# A lower bound for every wave function made of electron pairs in fixed orbitals: two Si–H σ bonds and one Si–Si σ bond of disilane with its H3–Si1–Si2–H6 dihedral at 60°

Disilane (H₆Si₂, SMILES [SiH3][SiH3], with its heavy atoms numbered from the left), with its H3–Si1–Si2–H6 dihedral at 60°. Bond lengths in Å: Si1–Si2 2.31; Si2–H6, Si2–H8 1.47. We keep 6 electrons in 6 delocalized RHF/6-31G* orbitals, named by their main parts, and freeze the other 28. Filled in the mean field: 1 = σ(Si2–H6) + σ(Si2–H8) + σ(Si1–Si2), 2 = σ(Si2–H6) − σ(Si2–H8), 3 = σ(Si2–H6) + σ(Si2–H8) − σ(Si1–Si2). Empty: 4 = σ*(Si1–Si2), 5 = σ*(Si2–H6) − σ*(Si2–H8), 6 = σ*(Si2–H6) + σ*(Si2–H8). Only h_pp and the Coulomb and exchange integrals are kept, as no others matter below.

H = Σ h_pq E_pq + ½ Σ (pq|rs) (E_pq E_rs − δ_qr E_ps), where E_pq = a†_p↑ a_q↑ + a†_p↓ a_q↓. It is defined by these rounded integrals, in units of 10 millihartree, with h_pq = h_qp and (pq|rs) = (qp|rs) = (rs|pq). Any others are zero.
h11 = −234, h22 = −212, h33 = −204, h44 = −147, h55 = −156, h66 = −160
(11|11) = 40, (11|22) = 38, (11|33) = 35, (11|44) = 31, (11|55) = 36, (11|66) = 39, (22|22) = 42, (22|33) = 31, (22|44) = 26, (22|55) = 38, (22|66) = 41, (33|33) = 39, (33|44) = 34, (33|55) = 32, (33|66) = 31, (44|44) = 34, (44|55) = 28, (44|66) = 27, (55|55) = 39, (55|66) = 37, (66|66) = 44
(12|12) = 12, (13|13) = 9, (14|14) = 4, (15|15) = 4, (16|16) = 5, (23|23) = 5, (24|24) = 1, (25|25) = 7, (26|26) = 7, (34|34) = 6, (35|35) = 3, (36|36) = 3, (45|45) = 2, (46|46) = 1, (56|56) = 7

Proved bounds are rounded outwards, the gaps between them come from the printed numbers, and a number after “at most” is rounded up. Means, estimates and other approximate numbers below are rounded one at a time, so a list of them can miss its exact total in the last digit, and one that shows as zero may just be small.

Let E be the lowest energy of 6 electrons among states in which each of these orbitals is either empty or doubly occupied (seniority zero). They include perfect pairing, the antisymmetrized geminal power and pair coupled cluster in these orbitals, so a lower bound on E limits the expectation value of H in any of those wave functions.

## Pairs as hard-core bosons

Let b_p = a_p↓ a_p↑ and N_p = b_p†b_p, which is 0 or 1. The b of different orbitals commute, and b_p b_p† = 1 − N_p. On these states
H = Σ_p (2 h_pp + (pp|pp)) N_p + Σ_{p<q} (4 (pp|qq) − 2 K_pq) N_p N_q + Σ_{p<q} K_pq (b_p†b_q + b_q†b_p),
with K_pq = (pq|pq). Count departures from the mean-field state Φ by x_i = 1 − N_i for its filled orbitals and x_a = N_a for its empty ones. Then the first two sums are
D = −815 + 178 x1 + 140 x2 + 133 x3 + 82 x4 + 123 x5 + 138 x6 + 128 x1x2 + 122 x1x3 − 116 x1x4 − 136 x1x5 − 146 x1x6 + 114 x2x3 − 102 x2x4 − 138 x2x5 − 150 x2x6 − 124 x3x4 − 122 x3x5 − 118 x3x6 + 108 x4x5 + 106 x4x6 + 134 x5x6

## A trial state

Moving a pair from i to a raises D by some Δ. If that were the only excitation, it would have the amplitude −t, with t = K/(Δ/2 + √(Δ²/4 + K²)), and would lower the energy by K t. These are the main ones.

| i → a | K | Δ | t | K t |
| --- | --- | --- | --- | --- |
| 1 → 4 | 4 | 144 | 0.028 | 0.11 |
| 1 → 5 | 4 | 165 | 0.024 | 0.10 |
| 1 → 6 | 5 | 170 | 0.029 | 0.15 |
| 2 → 4 | 1 | 120 | 0.008 | 0.01 |
| 2 → 5 | 7 | 125 | 0.056 | 0.39 |
| 2 → 6 | 7 | 128 | 0.0545 | 0.38 |
| 3 → 4 | 6 | 91 | 0.0656 | 0.39 |
| 3 → 5 | 3 | 134 | 0.022 | 0.07 |
| 3 → 6 | 3 | 153 | 0.020 | 0.06 |

Tuning the amplitudes numerically for the lowest energy gives
ψ = exp(−0.02 b4†b1 − 0.02 b5†b1 − 0.02 b6†b1 − 0.05 b5†b2 − 0.05 b6†b2 − 0.06 b4†b3 − 0.02 b5†b3 − 0.02 b6†b3) Φ.
Summing exactly over its 19 configurations gives ⟨x⟩ ≈ (0.001, 0.005, 0.004, 0.004, 0.003, 0.003). D has the mean −813.73 and the hops −2.71, both rounded up, so E ≤ −816.44.

## A nearly linear bound on D

The squares will need a positive multiple of each x, so first get rid of most of D's products. They are large, but they are nearly those of the square of the total charge. With y_i = −x_i and y_a = x_a, the sum Σ y is zero, so we may subtract (Σ λ_p y_p)(Σ y). That takes λ_p + λ_q from the coefficient of each y_p y_q, and λ_p from that of x_p, as x² = x. If every y_p y_q had the same coefficient, taking each λ to be half of it would remove them all. In general we tune the λ numerically for the best final bound, together with the bounds on the products that remain. That tuning allows the square of any combination of the b, or of the b†, and not only the simpler squares in the next section. Tuning the λ, with general squares and nothing rounded, reaches a lower bound of about −816.54 (computed, not proved). With
λ = (70, 62, 52, 40, 68, 66),
D = −815 + 108 x1 + 78 x2 + 81 x3 + 42 x4 + 55 x5 + 72 x6 − 4 x1x2 − 6 x1x4 + 2 x1x5 − 10 x1x6 − 8 x2x5 − 22 x2x6 − 32 x3x4 − 2 x3x5
Keep each positive product k_ia x_i x_a whose filled and empty orbitals are joined by a hop, and drop the other positive products. Bound each negative one by its own x, using x_p (1 − x_q) ≥ 0:
−4 x1x2 ≥ −4 x1, −6 x1x4 ≥ −6 x1, −10 x1x6 ≥ −10 x1, −8 x2x5 ≥ −8 x5, −22 x2x6 ≥ −22 x6, −32 x3x4 ≥ −16 x3 − 16 x4, −2 x3x5 ≥ −2 x5
That leaves
D ≥ −815 + 88 x1 + 78 x2 + 65 x3 + 26 x4 + 45 x5 + 50 x6 + 2 x1x5

## Squares that vanish to first order

To first order in its amplitudes, a state like ψ is annihilated by B_i = b_i† + Σ_a t_ia b_a† and by B_a = b_a + Σ_i t_ia b_i. Subtract Σ z_p B_p†B_p from H. Subtract the square of b_i†b_a + t_ia too, with the weight k_ia, which uses up a kept product and costs k_ia t_ia². That removes the hop between i and a exactly if t_ia = K_ia/(z_i + z_a + k_ia). The squares of the B also contain z_p x_p + r_p (1 − x_p), where r_p = Σ_q z_q t_pq², which we round up, and the r are what lowers the bound. A hop c between two filled or two empty orbitals becomes a square when |c| (x_p + x_q) is added, so that is taken from the x too. The z should be as large as all this allows. Subtracting μ Σ y trades the filled orbitals' coefficients against the empty ones'. The numerically tuned value μ = −14 leaves room for
z = (53.8, 48, 37.8, 37.7, 50.9, 56.9)
B1 = b1† + (4/91.5) b4† + (4/106.7) b5† + (5/110.7) b6†
B2 = b2† + (1/85.7) b4† + (7/98.9) b5† + (7/104.9) b6†
B3 = b3† + (6/75.5) b4† + (3/88.7) b5† + (3/94.7) b6†
B4 = b4 + (4/91.5) b1 + (1/85.7) b2 + (6/75.5) b3
B5 = b5 + (4/106.7) b1 + (7/98.9) b2 + (3/88.7) b3
B6 = b6 + (5/110.7) b1 + (7/104.9) b2 + (3/94.7) b3

The squares' cross terms also change the hops between two filled or two empty orbitals, to c = K_pq − Σ_s z_s t_ps t_qs. The table below adds up their unrounded sizes for each orbital, and rounds up. The c are about
11.67 for 1–2, 8.72 for 1–3, 4.72 for 2–3, 1.77 for 4–5, 0.76 for 4–6, 6.64 for 5–6

| orbital | coefficient of x, with μ | z | r | sizes of its leftover hops | what is left |
| --- | --- | --- | --- | --- | --- |
| 1 | 74 | 53.8 | 0.26 | 20.4 | 0.06 |
| 2 | 64 | 48 | 0.514 | 16.4 | 0.114 |
| 3 | 51 | 37.8 | 0.354 | 13.45 | 0.104 |
| 4 | 40 | 37.7 | 0.349 | 2.54 | 0.109 |
| 5 | 59 | 50.9 | 0.36 | 8.42 | 0.04 |
| 6 | 64 | 56.9 | 0.362 | 7.41 | 0.052 |

No leftover is negative. The terms k t² add up to at most 0.003. Hence E ≥ −815 − 0.26 − 0.514 − 0.354 − 0.349 − 0.36 − 0.362 − 0.003 = −817.202.

The lower bound is at most 0.77 below the upper bound. Evaluating each nonnegative part in ψ shows where that slack lies.

| part | slack |
| --- | --- |
| the squares for the filled orbitals | 0.15 |
| the squares for the empty orbitals | 0.15 |
| the squares for the leftover hops | 0.38 |
| the squares of the b_i†b_a + t | 0.00 |
| the products that were dropped or bounded | 0.07 |
| the leftover terms in x, and rounding | 0.01 |
| rounding of the total and of the rows above | 0.01 |

## Putting the other hops to work

A hop K between two filled or two empty orbitals was paid for by the plain square of b_p + b_q or its adjoint, which doesn't vanish on ψ. Use the square of B_p + B_q instead. It pays for part of the main hops as well, and should win back up to about K Σ_s (t_ps + t_qs)².

| hop | K | estimated gain |
| --- | --- | --- |
| 1–2 | 12 | 0.33 |
| 1–3 | 9 | 0.24 |
| 2–3 | 5 | 0.14 |
| 4–5 | 2 | 0.05 |
| 4–6 | 1 | 0.03 |
| 5–6 | 7 | 0.21 |

Do this for 1–2, 1–3, 2–3, 4–5, 4–6 and 5–6. So subtract Σ Z_pq B_p†B_q, where the matrix Z has z on its diagonal and these K off it, and is positive definite. The amplitudes must now solve Σ_j Z_ij t_ja + Σ_b t_ib Z_ba + k_ia t_ia = K_ia, and r_p = Σ t_pq Z_qs t_sp. With μ = −19, take
z = (68.7, 58.9, 45.8, 44.9, 63.8, 68.8)
B1 = b1† + 0.0294 b4† + 0.0218 b5† + 0.0295 b6†
B2 = b2† + 0.0018 b4† + 0.0513 b5† + 0.0484 b6†
B3 = b3† + 0.0625 b4† + 0.0208 b5† + 0.0199 b6†
B4 = b4 + 0.0294 b1 + 0.0018 b2 + 0.0625 b3
B5 = b5 + 0.0218 b1 + 0.0513 b2 + 0.0208 b3
B6 = b6 + 0.0295 b1 + 0.0484 b2 + 0.0199 b3

The squares' cross terms also change the hops between two filled or two empty orbitals, to c = K_pq − Z_pq − Σ t_ps Z_su t_uq. The table below adds up their unrounded sizes for each orbital, and rounds up. The c are about
−0.19 for 1–2, −0.17 for 1–3, −0.16 for 2–3, −0.16 for 4–5, −0.18 for 4–6, −0.26 for 5–6

| orbital | coefficient of x, with μ | z | r | sizes of its leftover hops | what is left |
| --- | --- | --- | --- | --- | --- |
| 1 | 69 | 68.7 | 0.143 | 0.37 | 0.073 |
| 2 | 59 | 58.9 | 0.365 | 0.36 | 0.105 |
| 3 | 46 | 45.8 | 0.244 | 0.33 | 0.114 |
| 4 | 45 | 44.9 | 0.274 | 0.34 | 0.034 |
| 5 | 64 | 63.8 | 0.254 | 0.43 | 0.024 |
| 6 | 69 | 68.8 | 0.271 | 0.44 | 0.031 |

No leftover is negative. Rounding the amplitudes leaves hops between filled and empty orbitals whose sizes add up to at most 0.027. The terms k t² add up to at most 0.001. Hence E ≥ −815 − 0.143 − 0.365 − 0.244 − 0.274 − 0.254 − 0.271 − 0.027 − 0.001 = −816.579.

The lower bound is at most 0.14 below the upper bound. Evaluating each nonnegative part in ψ shows where that slack lies.

| part | slack |
| --- | --- |
| the squares for the filled orbitals | 0.02 |
| the squares for the empty orbitals | 0.01 |
| the squares for the leftover hops | 0.00 |
| the squares of the b_i†b_a + t | 0.00 |
| the products that were dropped or bounded | 0.07 |
| the leftover terms in x, and rounding | 0.03 |
| rounding of the total and of the rows above | 0.01 |

## Testing a natural-orbital functional

Piris's functional PNOF7 prescribes the means of x_p x_q and b_p†b_q directly, without a wave function. Pair the orbitals as 2–5 and 3–4, and let φ_p = √(⟨x_p⟩(1 − ⟨x_p⟩)). The two orbitals of a pair are excited together, with ⟨b_i†b_a⟩ = −φ_i. Orbitals of different pairs are excited independently, and yet have ⟨b_p†b_q⟩ = −φ_p φ_q. With ⟨x⟩ = 0.004 and 0.005 for the pairs, which is near its minimum, and 0 for any other orbital, its energy is about −815.87. That is above the proved bound, so this test doesn't rule these means out. We paired only orbitals whose t in the first table is over 0.05, and more pairs could lower that energy.

## Result

So, rounding outwards, −816.58 ≤ E ≤ −816.44 is proved for this Hamiltonian. The window is 0.14 wide (about 1.4 millihartree), against the 1.44 by which the upper bound lies below the mean-field determinant. Diagonalizing in floating point gives E ≈ −816.46, which isn't part of the proof.

# The same method for one C–O σ bond and one O–H σ bond of the singlet N[C]O with its C–O bond stretched to 2.60 Å

The singlet CH₃NO (SMILES N[C]O), with its C–O bond stretched from 1.30 to 2.60 Å. Bond lengths in Å: O–H6 0.99. We keep 4 electrons in 4 localized RHF/6-31G orbitals, and freeze the other 20. Filled in the mean field: 1 = σ(O–H6), 2 = σ(C–O). Empty: 3 = σ*(C–O), 4 = σ*(O–H6).

H = Σ h_pq E_pq + ½ Σ (pq|rs) (E_pq E_rs − δ_qr E_ps), where E_pq = a†_p↑ a_q↑ + a†_p↓ a_q↓. It is defined by these rounded integrals, in units of 10 millihartree, with h_pq = h_qp and (pq|rs) = (qp|rs) = (rs|pq). Any others are zero.
h11 = −256, h22 = −189, h33 = −111, h44 = −149, h12 = −16, h13 = −5, h14 = −31, h23 = 45, h24 = −5, h34 = 1
(11|11) = 79, (11|22) = 51, (11|33) = 29, (11|44) = 69, (22|22) = 56, (22|33) = 38, (22|44) = 47, (33|33) = 51, (33|44) = 27, (44|44) = 67
(12|12) = 4, (13|13) = 1, (14|14) = 19, (23|23) = 14, (24|24) = 2, (34|34) = 1
(11|12) = 3, (11|13) = 3, (11|14) = 8, (11|23) = −17, (11|24) = 2, (11|34) = 1, (22|12) = 3, (22|14) = 13, (22|23) = −13, (22|24) = 1, (33|13) = −2, (33|14) = 6, (33|23) = 6, (33|34) = 1, (44|12) = 2, (44|13) = 2, (44|14) = 3, (44|23) = −15, (44|24) = 1, (44|34) = 1
(12|13) = −2, (12|14) = 1, (12|23) = −1, (12|24) = 2, (12|34) = −1, (13|14) = 1, (13|23) = −2, (13|24) = −1, (13|34) = 1, (14|23) = −6, (14|24) = 1, (14|34) = 1, (23|24) = −1, (24|34) = −1

Let E be the lowest energy of 4 electrons among states in which each of these orbitals is either empty or doubly occupied (seniority zero).

## Pairs as hard-core bosons

On these states
H = Σ_p (2 h_pp + (pp|pp)) N_p + Σ_{p<q} (4 (pp|qq) − 2 K_pq) N_p N_q + Σ_{p<q} K_pq (b_p†b_q + b_q†b_p),
with K_pq = (pq|pq). Count departures from the mean-field state Φ by x_i = 1 − N_i for its filled orbitals and x_a = N_a for its empty ones. Then the first two sums are
D = −559 + 237 x1 + 126 x2 + 67 x3 + 191 x4 + 196 x1x2 − 114 x1x3 − 238 x1x4 − 124 x2x3 − 184 x2x4 + 106 x3x4

## A trial state

| i → a | K | Δ | t | K t |
| --- | --- | --- | --- | --- |
| 1 → 3 | 1 | 190 | 0.005 | 0.01 |
| 1 → 4 | 19 | 190 | 0.099 | 1.88 |
| 2 → 3 | 14 | 69 | 0.195 | 2.73 |
| 2 → 4 | 2 | 133 | 0.015 | 0.03 |

Tuning the amplitudes numerically for the lowest energy gives
ψ = exp(−0.1 b4†b1 − 0.19 b3†b2 − 0.01 b4†b2) Φ.
Summing exactly over its 5 configurations gives ⟨x⟩ ≈ (0.010, 0.035, 0.035, 0.010). D has the mean −554.70 and the hops −8.92, both rounded up, so E ≤ −563.62.

## A nearly linear bound on D

With y_i = −x_i and y_a = x_a, the sum Σ y is zero, so we may subtract (Σ λ_p y_p)(Σ y). Tuning the λ, with general squares and nothing rounded, reaches a lower bound of about −563.63 (computed, not proved). With
λ = (110, 86, 8, 98),
D = −559 + 127 x1 + 40 x2 + 59 x3 + 93 x4 + 4 x1x3 − 30 x1x4 − 30 x2x3
Keep each positive product k_ia x_i x_a whose filled and empty orbitals are joined by a hop, and drop the other positive products. Bound each negative one by its own x, using x_p (1 − x_q) ≥ 0:
−30 x1x4 ≥ −30 x1, −30 x2x3 ≥ −30 x3
That leaves
D ≥ −559 + 97 x1 + 40 x2 + 29 x3 + 93 x4 + 4 x1x3

## Squares that vanish to first order

Subtract Σ z_p B_p†B_p from H. Subtract the square of b_i†b_a + t_ia too, with the weight k_ia, which uses up a kept product and costs k_ia t_ia². That removes the hop between i and a exactly if t_ia = K_ia/(z_i + z_a + k_ia). The numerically tuned value μ = −4 leaves room for
z = (90.1, 33.6, 33.6, 97)
B1 = b1† + (1/127.7) b3† + (19/187.1) b4†
B2 = b2† + (14/67.2) b3† + (2/130.6) b4†
B3 = b3 + (1/127.7) b1 + (14/67.2) b2
B4 = b4 + (19/187.1) b1 + (2/130.6) b2

The squares' cross terms also change the hops between two filled or two empty orbitals, to c = K_pq − Σ_s z_s t_ps t_qs. The table below adds up their unrounded sizes for each orbital, and rounds up. The c are about
3.79 for 1–2, 0.82 for 3–4

| orbital | coefficient of x, with μ | z | r | sizes of its leftover hops | what is left |
| --- | --- | --- | --- | --- | --- |
| 1 | 93 | 90.1 | 1.003 | 3.8 | 0.103 |
| 2 | 36 | 33.6 | 1.482 | 3.8 | 0.082 |
| 3 | 33 | 33.6 | 1.464 | 0.83 | 0.034 |
| 4 | 97 | 97 | 0.938 | 0.83 | 0.108 |

No leftover is negative. The terms k t² add up to at most 0.001. Hence E ≥ −559 − 1.003 − 1.482 − 1.464 − 0.938 − 0.001 = −563.888.

The lower bound is at most 0.27 below the upper bound.

| part | slack |
| --- | --- |
| the squares for the filled orbitals | 0.02 |
| the squares for the empty orbitals | 0.02 |
| the squares for the leftover hops | 0.22 |
| the squares of the b_i†b_a + t | 0.00 |
| the products that were dropped or bounded | 0.00 |
| the leftover terms in x, and rounding | 0.01 |

## Putting the other hops to work

A hop K between two filled or two empty orbitals was paid for by the plain square of b_p + b_q or its adjoint, which doesn't vanish on ψ. Use the square of B_p + B_q instead.

| hop | K | estimated gain |
| --- | --- | --- |
| 1–2 | 4 | 0.24 |
| 3–4 | 1 | 0.06 |

Do this for 1–2 and 3–4. So subtract Σ Z_pq B_p†B_q, where the matrix Z has z on its diagonal and these K off it, and is positive definite. The amplitudes must now solve Σ_j Z_ij t_ja + Σ_b t_ib Z_ba + k_ia t_ia = K_ia, and r_p = Σ t_pq Z_qs t_sp. With μ = −6, take
z = (91.8, 35.2, 36.1, 99.7)
B1 = b1† + 0.0009 b3† + 0.099 b4†
B2 = b2† + 0.1962 b3† + 0.0104 b4†
B3 = b3 + 0.0009 b1 + 0.1962 b2
B4 = b4 + 0.099 b1 + 0.0104 b2

The squares' cross terms also change the hops between two filled or two empty orbitals, to c = K_pq − Z_pq − Σ t_ps Z_su t_uq. The table below adds up their unrounded sizes for each orbital, and rounds up. The c are about
−0.13 for 1–2, −0.16 for 3–4

| orbital | coefficient of x, with μ | z | r | sizes of its leftover hops | what is left |
| --- | --- | --- | --- | --- | --- |
| 1 | 91 | 91.8 | 0.978 | 0.13 | 0.048 |
| 2 | 34 | 35.2 | 1.405 | 0.13 | 0.075 |
| 3 | 35 | 36.1 | 1.357 | 0.16 | 0.097 |
| 4 | 99 | 99.7 | 0.912 | 0.16 | 0.052 |

No leftover is negative. Rounding the amplitudes leaves hops between filled and empty orbitals whose sizes add up to at most 0.012. The terms k t² add up to at most 0.001. Hence E ≥ −559 − 0.978 − 1.405 − 1.357 − 0.912 − 0.012 − 0.001 = −563.665.

The lower bound is at most 0.05 below the upper bound.

| part | slack |
| --- | --- |
| the squares for the filled orbitals | 0.00 |
| the squares for the empty orbitals | 0.00 |
| the squares for the leftover hops | 0.01 |
| the squares of the b_i†b_a + t | 0.00 |
| the products that were dropped or bounded | 0.00 |
| the leftover terms in x, and rounding | 0.02 |
| rounding of the total and of the rows above | 0.02 |

## Testing a natural-orbital functional

Piris's functional PNOF7 prescribes the means of x_p x_q and b_p†b_q directly, without a wave function. Pair the orbitals as 1–4 and 2–3, and let φ_p = √(⟨x_p⟩(1 − ⟨x_p⟩)). With ⟨x⟩ = 0.011 and 0.041 for the pairs, which is near its minimum, and 0 for any other orbital, its energy is about −563.93. That is below the bound, so no paired state has these means, and some part of the proof must be negative for them.

| part | value for PNOF7 |
| --- | --- |
| the squares for the filled orbitals | −0.23 |
| the squares for the empty orbitals | −0.08 |
| the squares for the leftover hops | 0.03 |
| the squares of the b_i†b_a + t | 0.00 |
| the products that were dropped or bounded | 0.00 |
| the leftover terms in x, and rounding | 0.02 |
| rounding of the total and of the rows above | −0.01 |

## Is the true ground state paired?

Now allow any state, and let E′ be the lowest energy of all. Diagonalizing numerically gives E′ ≈ −565.605. That is below the lower bound on E, which suggests that the answer is no, but isn't a proof.

H is small enough to diagonalize numerically, so we use the ground state and its energy to choose a short trial state, allowing up to six configurations and 20 determinants in all. For an upper bound, mix these configurations, where |2↑↓0⟩ means a†_1↑ a†_1↓ a†_2↑ a†_3↓ acting on the vacuum, and so on:
φ1 = |2200⟩
φ2 = |2020⟩
φ3 = |0202⟩
φ4 = |2↑↓0⟩ − |2↓↑0⟩
φ5 = |↑↑↓↓⟩ − 2|↑↓↑↓⟩ + |↑↓↓↑⟩ + |↓↑↑↓⟩ − 2|↓↑↓↑⟩ + |↓↓↑↑⟩
The determinant |2200⟩ has the energy −2·256 − 2·189 + 79 + 56 + 4·51 − 2·4 = −559. By the Slater–Condon rules, the lower triangle of ⟨φi|H + 559|φj⟩ is
φ1: 0
φ2: 14, 69
φ3: 19, 0, 190
φ4: 0, 38, 0, 66
φ5: −36, −30, −30, −36, 1572
Take ψ′ = 50 φ1 − 12 φ2 − 5 φ3 + 6 φ4 + φ5. Then ⟨ψ′|H + 559|ψ′⟩ = −16150 and ⟨ψ′|ψ′⟩ = 2753, so E′ ≤ −559 − 16150/2753 ≤ −564.86.

That is below the bound on E, so every paired wave function in these orbitals misses the true energy by at least 1.19.

## Result

So, rounding outwards, −563.67 ≤ E ≤ −563.62 is proved for this Hamiltonian. The window is 0.05 wide (about 0.50 millihartree), against the 4.62 by which the upper bound lies below the mean-field determinant. Diagonalizing in floating point gives E ≈ −563.63, which isn't part of the proof.